An off-centre donor in a flat parabolic wire

The confinement has ω_x = 1. In effective atomic units and without spin, H = ½p² + ½(x − 0.5)² − 1/r. Enclose E, the lowest level with odd parity under y → −y, in the 2D continuum.

Bounds, including intermediate ones, are rounded outwards (lower ones down, upper ones up). Gaps and percentages come from the printed numbers.

Expanded, H = H₀ − 1/r with H₀ = ½p² + ½x² − ½x + 0.125. Its normal modes have Ω = 1 along x, and motion along y is free. So its spectrum in the sector starts at E₀ = 0.5.

Dropping the harmonic terms leaves the Coulomb level n = 3/2, so E ≥ −2/9. Giving 0.345p² to the attraction puts its level n = 3/2 at −(2/9)/0.69. Then H₀ − 0.345p² starts at 0.5·√0.31 ≥ 0.2783. Together, E ≥ −0.0438. From above, the trial function r e^(−λr) with n, abs(m) = 3/2, 1 has ⟨H⟩ = 0.5λ² − (2/3)λ + 0.125 + 0.625/λ², and λ = 1.3 gives E ≤ 0.4732.

To prove E ≥ ε, show that H − ε has no negative eigenvalue. For a share t of the kinetic energy, write H − ε = [t(p² + λ²)/2 − 1/r] + W. The bracket is diagonal in the Sturmians, which are Coulomb functions with the common exponent λ and ⟨1/r⟩ = 1. Its entries are tλn − 1, with n = radial nodes + |m| + ½, so only the first few are negative. If W ≥ 0, then W ≥ WP(PWP)⁻¹PW for any projector P (Aronszajn), and with P on a few Sturmians that leaves a finite matrix. For one function φ, with w = ⟨s, Wφ⟩ on each Sturmian s, the determinant changes sign, so that one negative eigenvalue is lifted, if ⟨φ, Wφ⟩ + Σw²/(tλn − 1) < 0. Sturmians left out of a table have w = 0.

Take t = 0.34, λ = 1.5 and ε = 0.01. Then H₀ − 0.17p² starts at 0.5·√0.66 ≥ 0.40620. That is at least ε + tλ²/2 = 0.3925, so W ≥ 0. For the single Sturmian φ with n, abs(m) = 3/2, 1,
  Wφ = [1.485/r − 1.01 + ½x² − ½x]φ.
The table has each operator's element between s and φ at λ = 1. By scaling, w is their sum with the weights −1.01/1.5 ≈ −0.67333, 0.5/1.5³ ≈ 0.14815 and −0.5/1.5² ≈ −0.22222, plus 1.485 for s = φ.
s (n, abs(m)) | overlap | x² | x | w | tλn − 1 | w²/(tλn − 1)
3/2, 1 | 3/2 | 15/8 | 0 | 0.7528 | −0.235 | −2.412
5/2, 1 | −√3/2 | −15√3/8 | 0 | 0.1020 | 0.275 | 0.03783
5/2, 2 | 0 | 0 | 5√3/4 | −0.4811 | 0.275 | 0.8417
7/2, 1 | 0 | 15√6/16 | 0 | 0.3402 | 0.785 | 0.1474
7/2, 2 | 0 | 0 | −√15/4 | 0.2152 | 0.785 | 0.05899
7/2, 3 | 0 | 21√10/16 | 0 | 0.6149 | 0.785 | 0.4817
9/2, 1 | 0 | −3√10/16 | 0 | −0.08784 | 1.295 | 0.0060
9/2, 3 | 0 | −3√70/16 | 0 | −0.2324 | 1.295 | 0.04171
The last column and ⟨φ, Wφ⟩ = 0.7528 add up to −0.044 < 0. That lifts the bracket's only negative entry, so E ≥ 0.01.

Now P takes all Sturmians with n ≤ N. The upper bound is Rayleigh–Ritz's in the same shells, with its own λ, and both are checked in interval arithmetic.
N | functions | λ | t | lower | upper | gap/binding | seconds, given λ
3/2 | 1 | 1.6 | 0.31 | 0.01 | 0.48 | 1.4 | 0.01
5/2 | 3 | 1.2 | 0.42 | 0.072 | 0.32 | 0.74 | 0.01
7/2 | 6 | 1.5 | 0.29 | 0.095 | 0.239 | 0.43 | 0.01
11/2 | 15 | 1.5 | 0.26 | 0.137 | 0.187 | 0.15 | 0.01
15/2 | 28 | 2 | 0.15 | 0.153 | 0.1730 | 0.060 | 0.01
21/2 | 55 | 2.5 | 0.099 | 0.1645 | 0.16763 | 0.0094 | 0.02
29/2 | 105 | 2.5 | 0.098 | 0.16651 | 0.166911 | 0.0012 | 0.05
41/2 | 210 | 3 | 0.07 | 0.166809 | 0.1668329 | 7.2e-5 | 0.07
57/2 | 406 | 3 | 0.07 | 0.16682933 | 0.166829904 | 1.7e-6 | 0.2
73/2 | 666 | 3 | 0.07 | 0.166829828 | 0.166829849 | 6.3e-8 | 0.8
The binding energy obeys 0.333170151 ≤ E₀ − E ≤ 0.333170172, and relative gaps use its lower end. The earlier lower bounds fall short of the best upper one by 117% (free atom), 63% (shared kinetic energy) and 47% (one-function projection).

Keeping only the lowest angular momenta, at N = 41/2 and the same λ, with t searched afresh:
max abs(m) | its weight in ψ at N = 73/2 (uncertified) | lower | upper
1 | 0.8145 | −0.17 | 0.43
2 | 0.0642 | 0.00 | 0.29
3 | 0.0830 | 0.074 | 0.227
4 | 0.0180 | 0.123 | 0.195
5 | 0.0117 | 0.131 | 0.185

The best Ritz function's moments (uncertified), with the first trial's in brackets, are ⟨1/r⟩ ≈ 0.574 (0.867), ⟨x²⟩ ≈ 0.647 (0.740), ⟨y²⟩ ≈ 5.79 (2.22) and ⟨x⟩ ≈ 0.424 (0).

Varying a factor on the confining frequencies:
factor | E₀ | binding at least | at most
0.3 | 0.15 | 0.29407 | 0.29408
0.7 | 0.35 | 0.32276 | 0.32277
1 | 0.5 | 0.33317 | 0.33318
1.4 | 0.7 | 0.34141 | 0.34143

The sector's lowest level of H + gx is concave in g, and its slope is the mean ⟨x⟩. So the chords between lower bounds at ±g and E ≤ 0.166829849 enclose that mean.
g | lower at g | lower at −g | mean ≥ | ≤
0.1 | 0.204829825 | 0.119964633 | 0.379 | 0.469
0.01 | 0.171025259 | 0.162545766 | 0.4195 | 0.4285
0.002 | 0.167675998 | 0.165980113 | 0.4230 | 0.4249